Raising a lower bound with batches of operators: the valence electrons of MgF⁺ at 3.65 Å

MgF⁺, with its nuclei 3.65 Å apart along z. We keep 8 electrons in 8 delocalized RHF/cc-pVDZ orbitals, named by their main parts, and freeze the other 12. Filled in the mean field: 1 = s(F), 2 = px(F), 3 = py(F), 4 = σ(Mg–F). Empty: 5 = pz(Mg) − σ*(Mg–F), 6 = px(Mg), 7 = py(Mg), 8 = pz(Mg) + σ*(Mg–F).

Let a_p and b_p remove an up and a down electron from orbital p, and E_pq = a_p†a_q + b_p†b_q. Then H = Σ h_pq E_pq + ½ Σ (pq|rs) (E_pq E_rs − δ_qr E_ps) is defined by these rounded integrals, with h_pq = h_qp and (pq|rs) = (qp|rs) = (rs|pq). Any others are set to zero. That can drop small repulsion integrals, apart from their mean field, which we add to h. With that and the rounding, this H is only a model of the active space. Energies are in millihartree.
h11 = −6715, h22 = −5863, h33 = −5863, h44 = −4448, h55 = −2550, h66 = −1325, h77 = −1325, h88 = −1872, h14 = 67, h15 = −39, h18 = 170, h26 = 105, h37 = 105, h45 = −1785, h48 = 756, h58 = 789
(11|11) = 902, (11|22) = 869, (11|33) = 869, (11|44) = 627, (11|55) = 318, (11|66) = 135, (11|77) = 135, (11|88) = 221, (22|22) = 902, (22|33) = 812, (22|44) = 589, (22|55) = 303, (22|66) = 135, (22|77) = 134, (22|88) = 216, (33|33) = 902, (33|44) = 589, (33|55) = 303, (33|66) = 134, (33|77) = 135, (33|88) = 216, (44|44) = 499, (44|55) = 296, (44|66) = 174, (44|77) = 174, (44|88) = 236, (55|55) = 275, (55|66) = 225, (55|77) = 225, (55|88) = 239, (66|66) = 255, (66|77) = 226, (66|88) = 221, (77|77) = 255, (77|88) = 221, (88|88) = 253
(12|12) = 176, (13|13) = 176, (14|14) = 115, (15|15) = 46, (18|18) = 14, (23|23) = 45, (24|24) = 29, (25|25) = 12, (34|34) = 29, (35|35) = 12, (45|45) = 155, (46|46) = 16, (47|47) = 16, (48|48) = 49, (56|56) = 40, (57|57) = 40, (58|58) = 55, (67|67) = 15, (68|68) = 15, (78|78) = 15
(11|14) = −12, (11|15) = 7, (11|18) = −30, (11|26) = −18, (11|37) = −18, (11|45) = 299, (11|48) = −130, (11|58) = −124, (22|14) = −12, (22|15) = 6, (22|18) = −28, (22|26) = −19, (22|37) = −17, (22|45) = 276, (22|48) = −119, (22|58) = −116, (33|14) = −12, (33|15) = 6, (33|18) = −28, (33|26) = −17, (33|37) = −19, (33|45) = 276, (33|48) = −119, (33|58) = −116, (44|14) = −6, (44|18) = −17, (44|26) = −10, (44|37) = −10, (44|45) = 189, (44|48) = −76, (44|58) = −89, (55|18) = −8, (55|45) = 29, (55|48) = −27, (55|58) = −7, (66|14) = 9, (66|45) = −52, (66|48) = 21, (66|58) = 8, (77|14) = 9, (77|45) = −52, (77|48) = 21, (77|58) = 8, (88|14) = 15, (88|15) = 9, (88|18) = −5, (88|45) = −12, (88|48) = 14, (88|58) = −9
(12|16) = −5, (12|28) = −6, (13|17) = −5, (13|38) = −6, (14|15) = 72, (14|18) = −37, (14|45) = −10, (14|48) = 7, (15|18) = −24, (18|45) = −10, (18|48) = 6, (18|58) = 5, (24|25) = 18, (24|28) = −9, (25|28) = −6, (26|45) = −7, (34|35) = 18, (34|38) = −9, (35|38) = −6, (37|45) = −7, (45|48) = −66, (45|58) = −60, (46|56) = −24, (46|68) = 6, (47|57) = −24, (47|78) = 6

E₀ is the lowest energy of this finite-basis H for 8 electrons with total spin 0. ⟨H⟩ is linear in the moments γ_pq = ⟨E_pq⟩ and Γ(pq|rs) = ⟨E_pq E_rs⟩ − δ_qr γ_ps, the spin-free one- and two-electron reduced density matrices (RDMs). As H is real, we can take the state to be real, with γ_pq = γ_qp and Γ(pq|rs) = Γ(rs|pq) = Γ(qp|sr). Minimizing ⟨H⟩ over all values of the moments that meet a chosen set of necessary conditions is a semidefinite program, and gives a lower bound (the variational 2-RDM method, or bootstrap).

Our operators are the excitations E_pq, the triplet excitations M_pq = √6 b_p†a_q, the singlet pairs S_pq = b_q a_p + b_p a_q, the triplet pairs T_pq = √6 a_q a_p, the hole pairs S† and T†, and c_p = √2 a_p and c†. The square roots only clear fractions. Averaging a state over all directions of its spin leaves γ and Γ unchanged, so we always do so, for trial states too. Then γ and Γ determine the averages of our operators' products.

The N-representability conditions that we impose are:
- Sum rules, two for the number of electrons and one for the total spin: Σ γ_pp = 8, Σ_r Γ(pq|rr) = 7γ_pq and Σ_r Γ(pr|rq) = −2γ_pq.
- Box bounds: 0 ≤ γ_pp ≤ 2, 0 ≤ Γ(pp|qq) ≤ 4, and any other γ is within ±1 and Γ within ±2.
- ⟨A†A⟩ ≥ 0 for each single operator A above.
- The square O†O has ⟨O†O⟩ ≥ 0 for every real combination O of the operators in a chosen basis, so that their moment matrix ⟨A†B⟩ is positive semidefinite. It has a block for each type of operator, and the constant 1 counts as type E. Complete blocks give the P (S, T), Q (S†, T†) and G (E, M) conditions.

This H is small enough to diagonalize, so we do that first. To make a trial state, we take the main kets of the exact lowest state, and optimize and round their amplitudes. This trial state, which we don't normalize, gives an upper bound. In its kets, pq creates the singlet pair a_p†b_q† + a_q†b_p†, and pp creates a_p†b_p†.
ψ = 100|11 22 33 44⟩ − 77|11 22 33 55⟩ − 35|11 22 33 45⟩ + 25|11 22 33 58⟩ − 7|11 22 33 88⟩ + 2|11 22 37 45⟩ + 2|11 22 37 55⟩ + 2|11 26 33 45⟩ + 2|11 26 33 55⟩ − |11 22 37 58⟩ − |11 26 33 58⟩
Its energy is U ≈ −26448.152, and its correlation energy, counted from its first ket, is 155. The orbitals hold 2.00, 2.00, 2.00, 1.14, 0.79, 0.00, 0.00 and 0.07 electrons. By the gap we mean U minus the lower bound, and by a gain or loss a rise or fall of the lower bound. We also solve with complete blocks beforehand, and use that bound and E₀ to judge our progress and decide when to stop.

We start from the 145 operators that come nearest to annihilating ψ, and add 18 by a quick search that, after each solve, takes the candidate with the highest estimated gain per operator. That gives this basis:
Block E: all but E11, E22, E33, E42, E43, E52, E53, E58, E61, E62, E63, E64, E65, E68, E71, E72, E73, E74, E75, E78, E81, E82, E83, E84 and E85
Block M: all but M41, M42, M43, M44, M45, M48, M51, M52, M53, M54, M55, M61, M62, M63, M64, M65, M68, M71, M72, M73, M74, M75, M78, M81, M82, M83, M84, M85 and M88
Block S: all but S11, S12, S13, S14, S15, S18, S22, S23, S24, S25, S28, S33, S34, S35 and S38
Block S†: all but S46†, S47†, S56†, S57†, S66†, S67†, S68†, S77† and S78†
Block T: all but T12, T13, T14, T15, T18, T23, T24, T25, T28, T34, T35 and T38
Block T†: all but T45†, T46†, T47†, T48†, T56†, T57†, T58†, T67†, T68† and T78†
Block c: c6, c7, c8
Block c†: c1†, c2†, c3†
The bound is then −26459.71.

For a large molecule, one solve for each operator is too slow, so here we add batches of up to 9. A candidate is an operator or small group that would give its block a negative eigenvalue at the minimizer, and its square is that of the lowest eigenvector. In each round we shortlist up to 80 candidates, by cheap estimates that use ψ. Choices are made before rounding, and ties or very near ties are broken arbitrarily. Gains, losses and computed bounds follow from the rounded gaps, so a very small gain or loss shows as zero. Moments, matrix entries, weights and other diagnostics are each rounded from unrounded values, so they can disagree in the last digits, or show as zero when small. Numbers are computed in floating point unless they are called proved. Proved bounds are rounded outwards, and the windows between them come from the printed numbers, as do percentages. By the minimizer we mean the optimal moments, taken near their analytic centre if they aren't unique.

If a square averages to −v at the minimizer, forcing it up to zero should raise the bound by about kv²/2, where k is its stiffness. A new operator often gains more than that, since it allows other squares too. One extra solve gives the stiffness of every square: 1/k = gᵀ(∇²Φ)⁻¹g, where g is the gradient of that average with respect to the independent moments, and Φ = −μ Σ log det is the interior-point solver's barrier, summed over the blocks and scalar inequalities, at the central path's point with μ = gap/200.

Candidates can overlap, if they push the minimizer the same way. With C_ij = g_iᵀ(∇²Φ)⁻¹g_j, the overlap of two is C_ij/√(C_ii C_jj), and a batch's joint estimate is the maximum of w·v − wᵀCw/2 over weights w ≥ 0. We fill batches in several ways: by violation per operator, by estimate per operator, by whatever adds most to the joint estimate per operator, and by estimate within each of the two most promising blocks, if that gives a full batch that is new. To offset the factors √6, we divide the violations in blocks M, T and T† by 3 before comparing them. We then solve again for each batch and keep the best. The gains of single candidates and pairs are shown only for comparison, and the pairs are mostly those with the lowest and highest overlaps.

The dual solution is a certificate: it writes ⟨H⟩ as the bound plus nonnegative terms, such as weighted squares. A term's slack is its value in ψ, so the slacks add up to the gap and show where the bound, or ψ, falls short. In a tight certificate, an operator's square can therefore have a large weight only if the operator nearly annihilates ψ. A certificate's split into squares isn't unique, so squares that we quote in different places can come from different splits.

Round 1. The gap is 11.56.
The candidates in any of the batches:
add | lowest eigenvector of the enlarged matrix | eigenvalue −v | eigenvector's square in ψ | k | kv²/2 | gain
E11 | 0.3 E66 + 0.3 E77 + 0.2 E11 − 0.6 + … | −0.000074 | 0.0089 | 96000 | <0.01 | 0.03
E58 | 0.7 E58 + 0.5 E26 + 0.5 E37 + 0.3 E55 + … | −0.091 | 0.039 | 0.048 | <0.01 | 0.77
E65, E68 | 0.7 E28 − 0.6 E68 − 0.2 E65 + 0.2 E25 + … | −0.054 | 0.0082 | 0.048 | <0.01 | 0.00
E84 | 0.4 E48 − 0.4 E54 − 0.4 E45 + 0.2 E84 + … | −0.029 | 0.0076 | 2.9 | <0.01 | 7.79
E85 | 0.6 E88 + 0.5 E26 + 0.5 E37 + 0.3 E85 + … | −0.050 | 0.037 | 0.16 | <0.01 | 1.18
M42 | M46 + 0.2 M56 + 0.1 M42 − 0.1 M86 + … | −0.030 | 0.023 | 0.73 | <0.01 | 0.00
M43 | M47 + 0.2 M57 + 0.1 M43 − 0.1 M87 + … | −0.030 | 0.023 | 0.73 | <0.01 | 0.00
M52 | 0.8 M46 + 0.6 M56 − 0.2 M86 + 0.04 M52 + … | −0.0061 | 0.0039 | 4.4 | <0.01 | 0.00
M53 | 0.8 M47 + 0.6 M57 − 0.2 M87 + 0.04 M53 + … | −0.0061 | 0.0039 | 4.4 | <0.01 | 0.00
M64 | 0.8 M25 − 0.6 M24 − 0.2 M28 + 0.04 M64 + … | −0.0059 | 0.0038 | 3.6 | <0.01 | 0.00
M65 | 0.9 M25 − 0.3 M24 + 0.1 M28 − 0.1 M65 + … | −0.031 | 0.025 | 0.61 | <0.01 | 0.00
M75 | 0.9 M35 − 0.3 M34 + 0.1 M38 − 0.1 M75 + … | −0.031 | 0.025 | 0.61 | <0.01 | 0.00
M84 | M18 − 0.1 M58 + 0.08 M15 − 0.025 M84 + … | −0.0019 | 0.0019 | 5400 | 0.01 | 0.07
M85 | 0.6 M18 + 0.6 M15 − 0.4 M58 − 0.09 M85 + … | −0.0054 | 0.0077 | 460 | 0.01 | 0.06
S14 | 0.9 S88 + 0.3 S48 + 0.1 S44 + 0.04 S14 + … | −0.0019 | 0.011 | 4500 | 0.01 | 0.10
S25, S28 | 0.7 S56 + 0.6 S28 + 0.3 S25 − 0.2 S68 + … | −0.051 | 0.018 | 0.069 | <0.01 | 0.00
S35, S38 | 0.7 S57 + 0.6 S38 + 0.3 S35 − 0.2 S78 + … | −0.051 | 0.018 | 0.069 | <0.01 | 0.00
S46† | 0.9 S24† + 0.4 S25† − 0.2 S28† − 0.1 S46† + … | −0.0068 | 0.0053 | 1.0 | <0.01 | 0.00
T14 | 0.7 T58 − 0.6 T48 − 0.3 T45 − 0.005 T14 + … | −0.000089 | 0.000094 | 100000 | <0.01 | 0.00
T15 | T58 − 0.2 T45 − 0.07 T48 − 0.03 T15 + … | −0.00072 | 0.0017 | 3600 | <0.01 | 0.02
T18 | 0.7 T58 − 0.6 T48 − 0.3 T45 − 0.024 T18 + … | −0.00018 | 0.00012 | 59000 | <0.01 | 0.01
T45† | 0.7 T14† + 0.6 T18† + 0.4 T15† − 0.015 T45† | −0.000045 | 0.000047 | 19000 | <0.01 | 0.00
T46† | 0.9 T24† + 0.2 T25† − 0.2 T28† + 0.1 T46† + … | −0.034 | 0.026 | 0.69 | <0.01 | 0.00
T47† | 0.9 T34† + 0.2 T35† − 0.2 T38† + 0.1 T47† + … | −0.034 | 0.026 | 0.69 | <0.01 | 0.00
T48† | 0.9 T14† − 0.4 T15† + 0.04 T48† + … | −0.0023 | 0.0032 | 11000 | 0.03 | 0.15
T56† | 0.7 T24† + 0.6 T25† − 0.2 T28† + 0.05 T56† + … | −0.0080 | 0.0059 | 3.1 | <0.01 | 0.00
T57† | 0.7 T34† + 0.6 T35† − 0.2 T38† + 0.05 T57† + … | −0.0080 | 0.0059 | 3.1 | <0.01 | 0.00
T58† | T18† − 0.1 T15† − 0.1 T14† + 0.005 T58† | −0.000075 | 0.00010 | 15000 | <0.01 | 0.00
T68† | 0.8 T24† + 0.5 T25† − 0.3 T28† + 0.03 T68† + … | −0.0026 | 0.0044 | 6.1 | <0.01 | 0.00
T78† | 0.8 T34† + 0.5 T35† − 0.3 T38† + 0.03 T78† + … | −0.0026 | 0.0044 | 6.1 | <0.01 | 0.00
Some pairs of them:
one | other | overlap | gain from both
E58 | M65 | 0.00 | 0.77
M42 | S46† | 0.98 | 0.37
M42 | T46† | −1.00 | 1.08
M52 | M64 | 0.71 | 0.00
The batches:
filled by | candidates | sum of estimates | joint estimate | gain
most violated | E58; E85; E84; E65, E68; S25, S28; S35, S38 | 0.00 | <0.01 | 8.12
highest estimates | T48†; M84; S14; M85; E84; T15; T18; T14; T46† | 0.06 | 0.05 | 7.93
best joint estimate | T48†; M84; M85; S14; E84; T46†; M42; S46†; E11 | 0.06 | 0.27 | 8.67
block T† only | T48†; T46†; T47†; T56†; T57†; T58†; T68†; T78†; T45† | 0.03 | 0.03 | 0.27
block M only | M84; M85; M42; M43; M65; M75; M52; M53; M64 | 0.02 | 0.01 | 0.17
We keep E11, E84, M42, M84, M85, S14, S46†, T46† and T48†.

Round 2. The gap is 2.892.
Terms with most slack, taking at most one from each block: the square of E37 + 0.45 E18 + 0.45 E26 − 0.75 + … with weight 58 has 1.3.
The candidates in any of the batches:
add | eigenvector | −v | in ψ | k | kv²/2 | gain
E22 | 0.6 E26 − 0.4 E37 + 0.1 E22 − 0.5 + … | −0.000045 | 0.0012 | 52000 | <0.001 | 0.009
E33 | 0.6 E26 + 0.4 E66 − 0.3 E37 − 0.3 E33 + … | −0.00014 | 0.0012 | 15000 | <0.001 | 0.009
E42 | E46 + 0.2 E56 − 0.1 E86 + 0.06 E42 + … | −0.0015 | 0.0011 | 1900 | 0.002 | 0.021
E43 | 0.9 E47 + 0.3 E57 − 0.1 E87 + 0.1 E43 + … | −0.0087 | 0.0057 | 0.24 | <0.001 | 0.000
E58 | 0.7 E58 + 0.7 E37 + 0.2 E26 + 0.1 E55 + … | −0.041 | 0.0063 | 0.010 | <0.001 | 0.054
E62 | 0.6 E66 − 0.5 E48 − 0.4 E45 + 0.04 E62 + … | −0.0028 | 0.0025 | 27 | <0.001 | 0.459
E68 | 0.9 E28 − 0.4 E68 − 0.1 E24 + 0.1 E25 + … | −0.012 | 0.0080 | 0.031 | <0.001 | 0.001
E73 | 0.8 E77 − 0.4 E45 − 0.3 E48 + 0.07 E73 + … | −0.0076 | 0.0066 | 8.9 | <0.001 | 0.962
E78 | 0.9 E38 − 0.5 E78 + 0.05 E34 + 0.05 E35 + … | −0.025 | 0.014 | 0.016 | <0.001 | 0.000
E82 | 0.9 E28 + 0.2 E25 − 0.2 E86 − 0.016 E82 + … | −0.00026 | 0.00040 | 410 | <0.001 | 0.005
E83 | E38 + 0.2 E35 + 0.1 E34 − 0.018 E83 + … | −0.00031 | 0.00054 | 400 | <0.001 | 0.005
E85 | 0.6 E88 + 0.6 E37 + 0.4 E26 + 0.2 E85 + … | −0.019 | 0.0084 | 0.092 | <0.001 | 0.067
M43 | M47 + 0.2 M57 + 0.09 M43 − 0.08 M87 + … | −0.018 | 0.012 | 0.31 | <0.001 | 0.000
M88 | 0.7 M88 + 0.6 M37 + 0.4 M26 + 0.2 M85 + … | −0.087 | 0.0013 | 0.0032 | <0.001 | 0.065
S35, S38 | 0.6 S57 + 0.6 S38 − 0.4 S78 + 0.2 S35 + … | −0.038 | 0.0044 | 0.015 | <0.001 | 0.000
T14 | 0.7 T58 − 0.6 T48 − 0.2 T45 + 0.007 T14 + … | −0.00015 | 0.00015 | 100000 | 0.001 | 0.012
T15 | 0.8 T58 − 0.5 T48 − 0.2 T45 − 0.008 T15 + … | −0.00012 | 0.00014 | 210000 | 0.002 | 0.009
T18 | 0.7 T58 − 0.7 T48 − 0.2 T45 − 0.018 T18 + … | −0.000050 | 0.000064 | 84000 | <0.001 | 0.003
T35, T38 | 0.6 T38 + 0.6 T78 − 0.5 T57 + 0.2 T35 + … | −0.070 | 0.0093 | 0.0070 | <0.001 | 0.000
T45† | 0.8 T14† + 0.5 T15† − 0.2 T45† + 0.05 T48† + … | −0.0010 | 0.0010 | 5600 | 0.003 | 0.025
T47† | T34† + 0.3 T35† − 0.1 T38† + 0.1 T47† | −0.022 | 0.014 | 0.27 | <0.001 | 0.000
T58† | 0.9 T14† + 0.3 T18† + 0.3 T15† + 0.006 T58† + … | −0.000090 | 0.00036 | 210000 | 0.001 | 0.010
Some pairs of them:
one | other | overlap | gain from both
E43 | T47† | 1.00 | 0.228
E62 | E73 | 0.48 | 1.439
E78 | M88 | 0.88 | 0.067
M43 | T47† | −1.00 | 0.702
The batches:
filled by | candidates | sum of estimates | joint estimate | gain
most violated | E58; M88; E78; S35, S38; E85; E68; T35, T38 | 0.000 | <0.001 | 1.103
highest estimates | T45†; E42; T15; T14; T58†; E73; E33; T18; E62 | 0.009 | 0.008 | 1.528
best joint estimate | T45†; E42; T15; T58†; E73; T14; E33; T47†; M43 | 0.009 | 0.10 | 1.242
block E only | E42; E73; E33; E62; E22; E83; E85; E82; E43 | 0.002 | 0.003 | 1.557
We keep E22, E33, E42, E43, E62, E73, E82, E83 and E85. The new certificate has E22 in the square of E18 − 0.89 E33 − 0.87 E22 − 0.59 E54 − 0.58 E45 + 3.86 + …, with weight 76, and its cross terms with E22 supply 155 of the coefficient 552 of Γ(22|45) in ⟨H⟩.

Round 3. The gap is 1.335.
Terms with most slack: the square of E37 + 0.76 E14 + 0.33 E26 + 0.24 E88 + … with weight 56 has 0.23; the square of S11† − 0.6 S18† + 0.42 S15† + 0.41 S14† + … with weight 151 has 0.15; the square of S58 + 0.58 S88 + 0.42 S55 − 0.25 S48 + … with weight 125 has 0.08.
The candidates in any of the batches:
add | eigenvector | −v | in ψ | k | kv²/2 | gain
E58 | 0.7 E37 − 0.7 E58 + 0.1 E26 − 0.09 E55 + … | −0.048 | 0.0023 | 1.5 | 0.002 | 0.140
E81 | 0.8 E18 − 0.3 E37 − 0.3 E15 + 0.008 E81 + … | −0.000092 | 0.00091 | 250000 | 0.001 | 0.018
M43 | M47 − 0.1 M35 + 0.08 M34 + 0.08 M43 + … | −0.012 | 0.0058 | 470 | 0.034 | 0.134
M44 | M37 + 0.2 M44 − 0.1 M26 + 0.07 M33 + … | −0.023 | 0.020 | 15 | 0.004 | 0.027
M45, M55 | 0.7 M37 − 0.6 M55 − 0.3 M45 + 0.2 M85 + … | −0.12 | 0.002 | 1.0 | 0.007 | 0.036
M55 | 0.9 M37 − 0.3 M55 − 0.1 M33 + 0.07 M85 + … | −0.040 | 0.030 | 4.1 | 0.003 | 0.007
M65 | 0.6 M25 − 0.6 M28 − 0.5 M24 − 0.024 M65 + … | −0.0010 | 0.00046 | 3500 | 0.002 | 0.002
M68 | 0.8 M25 − 0.5 M24 − 0.2 M28 + 0.1 M68 + … | −0.0017 | 0.0022 | 7.9 | <0.001 | 0.001
M75 | 0.9 M35 − 0.4 M34 − 0.1 M38 − 0.07 M75 + … | −0.010 | 0.0059 | 290 | 0.015 | 0.074
M78 | 0.9 M35 + 0.4 M78 − 0.2 M34 + 0.1 M38 + … | −0.037 | 0.025 | 0.84 | 0.001 | 0.001
M82 | 0.7 M28 + 0.6 M46 + 0.3 M56 + 0.016 M82 + … | −0.00069 | 0.0013 | 6200 | 0.001 | 0.006
M83 | 0.8 M38 + 0.3 M47 + 0.3 M34 + 0.018 M83 + … | −0.00082 | 0.0017 | 4900 | 0.002 | 0.002
M88 | 0.7 M88 + 0.6 M37 + 0.3 M26 + 0.2 M85 + … | −0.038 | 0.0011 | 2.3 | 0.002 | 0.007
S35 | S57 + 0.1 S35 − 0.1 S78 + 0.06 S47 + … | −0.014 | 0.0082 | 63 | 0.006 | 0.043
S38 | 0.8 S57 − 0.4 S38 + 0.3 S78 + 0.2 S47 + … | −0.018 | 0.0092 | 6.4 | 0.001 | 0.002
S47† | 0.9 S34† + 0.4 S35† − 0.1 S38† − 0.09 S47† + … | −0.0065 | 0.0046 | 910 | 0.019 | 0.133
T14 | 0.7 T58 − 0.6 T48 − 0.2 T45 + 0.007 T14 + … | −0.00017 | 0.00017 | 410000 | 0.006 | 0.016
T38 | 0.9 T57 + 0.4 T38 + 0.3 T78 − 0.09 T47 + … | −0.052 | 0.026 | 0.76 | 0.001 | 0.004
T47† | 0.9 T34† + 0.3 T35† − 0.2 T38† + 0.03 T47† + … | −0.0026 | 0.00083 | 5900 | 0.020 | 0.044
T68† | 0.8 T24† + 0.5 T25† − 0.3 T16† − 0.007 T68† + … | −0.00018 | 0.0010 | 93000 | 0.002 | 0.005
T78† | 0.8 T34† + 0.5 T35† − 0.2 T17† − 0.009 T78† + … | −0.00036 | 0.0019 | 66000 | 0.004 | 0.010
Some pairs of them:
one | other | overlap | gain from both
M55 | S35 | 0.99 | 0.047
M65 | T14 | −0.01 | 0.018
M68 | T38 | −0.87 | 0.026
M78 | T38 | 0.99 | 0.036
The batches:
filled by | candidates | sum of estimates | joint estimate | gain
most violated | E58; M45, M55; S38; T38; S35; M88; M78; M44 | 0.024 | 0.008 | 0.355
highest estimates | M43; T47†; S47†; M75; S35; T14; T78†; M44; M55 | 0.111 | 0.13 | 0.254
best joint estimate | M43; T47†; S47†; E81; T14; M65; T68†; M68; E58 | 0.086 | 0.14 | 0.379
block M only | M43; M75; M44; M55; M65; M88; M83; M82; M78 | 0.064 | 0.040 | 0.211
We keep E58, E81, M43, M65, M68, S47†, T14, T47† and T68†.

With 27 operators added, the bound is −26449.108 and the gap is 0.956. We stop here, because little is left to gain in this way.

To judge what completing one block would gain, we can add up kv²/2 over the negative eigenvectors that it would have at the last minimizer:
block | lowest eigenvalue | Σ kv²/2 | gain
E | −0.0083 | <0.001 | 0.015
M | −0.027 | <0.001 | 0.160
S | −0.0085 | <0.001 | 0.054
S† | −0.00064 | <0.001 | 0.006
T | −0.0083 | <0.001 | 0.061
T† | −0.00032 | <0.001 | 0.008
Completing every block, which gives all of P, Q and G, would leave a gap of 0.730. Adding the T1 and T2 conditions as well, ⟨O†O + OO†⟩ ≥ 0 for every cubic O, would leave 0.634.

The sum-of-squares certificate for the conditions that we chose, rounded to rational numbers and verified in exact arithmetic, proves E₀ ≥ −26449.109. These are some of its main squares:
weight | operator | slack
307 | E14 − 0.35 E18 + 0.3 E48 + 0.32 + … | 0.15
224 | S11† + 0.2 S22† + 0.2 S33† − 0.19 S18† + … | 0.07
121 | E77 + 0.99 E66 − 0.72 E45 + 1.15 + … | 0.12
88 | S58 − 0.5 S48 + 0.25 S55 + 0.25 S88 + … | 0.03
52 | S18† − 0.84 S45† − 0.71 S44† + 0.37 S48† + … | 0.04
22 | S77 − 0.53 S45 + 0.44 S55 + 0.16 S44 + … | 0.004
Since E14 puts an electron into the nearly full s(F), it nearly annihilates ψ, and its square averages to about 0 there.
Since S11† puts an electron into the nearly full s(F), it nearly annihilates ψ, and its square averages to about 0 there.
To see why S58 and S55 go together, note that S58|11 22 33 58⟩ = S55|11 22 33 55⟩. These kets have amplitudes 25 and −77 in ψ, so they cancel in S58 + 0.32 S55. Its square averages to 0.0001 in ψ, against 0.13 for S58 alone.

With the trial state, we have proved −26449.109 ≤ E₀ ≤ −26448.152, a window of 0.957, or 0.62% of ψ's correlation energy. Our earlier diagonalization gave E₀ ≈ −26448.772, so the lower bound is off by 0.337 and the upper by 0.620.